A pentagon in the magnetic field B = 1.2

The vertices are (0, 0), (5, 0), (5, 2), (2, 3) and (0, 2). Bound the lowest eigenvalue λ₁ of the continuum (−i∇ − A)², with curl A = B and hard walls.

Bounds, including that on |A|, are rounded outwards (lower ones down, upper ones up). Percentages come from the printed bounds.

The flux is 1.2×12.5/2π = 2.39 quanta. Take A = B(−0.7y + 0.9, 0.3x − 0.7).

corner | A/B | squared
(0, 0) | (0.9, −0.7) | 1.3
(5, 0) | (0.9, 0.8) | 1.45
(5, 2) | (−0.5, 0.8) | 0.89
(2, 3) | (−1.2, −0.1) | 1.45
(0, 2) | (−0.5, −0.7) | 0.74

So |A| ≤ 1.21B, and by the triangle inequality no √λₙ moves faster than 1.21 per unit of B. If the bound so carried for level n exceeds Ritz value n − 1, Lehmann–Goerisch restores tight lower bounds below n. Each step thus spends at least one level. At B = 0, where Lehmann–Goerisch starts the chain from Liu's bound on a higher level, 1.8134 ≤ λ₁ ≤ 1.8135. Each row carries one bound to the next field, checks it against the Ritz value below it, and encloses λ₁ there.

at the old B | new B | carried bound | Ritz | λ₁
λ₁₄ ≥ 18.36 | 0.17 | (√18.36 − 0.2057)² ≥ 16.63 | λ₁₃ ≤ 16.49 | 1.818 to 1.819
λ₁₃ ≥ 16.42 | 0.2 | (√16.42 − 0.0363)² ≥ 16.12 | λ₁₂ ≤ 15.98 | 1.820 to 1.821
λ₁₂ ≥ 15.91 | 0.26 | (√15.91 − 0.0726)² ≥ 15.33 | λ₁₁ ≤ 15.25 | 1.825 to 1.826
λ₁₁ ≥ 15.18 | 0.46 | (√15.18 − 0.242)² ≥ 13.35 | λ₁₀ ≤ 13.30 | 1.850 to 1.851
λ₁₀ ≥ 13.25 | 0.54 | (√13.25 − 0.0968)² ≥ 12.55 | λ₉ ≤ 12.45 | 1.863 to 1.865
λ₉ ≥ 12.40 | 0.68 | (√12.40 − 0.1694)² ≥ 11.23 | λ₈ ≤ 11.14 | 1.893 to 1.894
λ₈ ≥ 11.11 | 0.82 | (√11.11 − 0.1694)² ≥ 10.00 | λ₇ ≤ 9.966 | 1.929 to 1.930
λ₇ ≥ 9.929 | 0.98 | (√9.929 − 0.1936)² ≥ 8.746 | λ₆ ≤ 8.712 | 1.978 to 1.979
λ₆ ≥ 8.696 | 1.2 | (√8.696 − 0.2662)² ≥ 7.196 | λ₅ ≤ 7.041 | 2.05895 to 2.05898

After 9 steps with 641 quintic functions (2.0 s), 2.05895 ≤ λ₁ ≤ 2.05898, a width of 0.012% of the magnetic shift, which is about 2.05898 − 1.8134 = 0.24558. Also 3.191 ≤ λ₂ ≤ 3.192 and 4.777 ≤ λ₃ ≤ 4.778. The Landau bound λ₁ ≥ B reaches 58% of λ₁, and the diamagnetic bound, which is the field-free 1.8134, reaches 88%. Uncertified, the field-free state has the position covariance C ≈ [0.689, −0.019; −0.019, 0.241], so its shift B² det C/tr C ≈ 0.257 in the best linear gauge is 1.05 times the true one.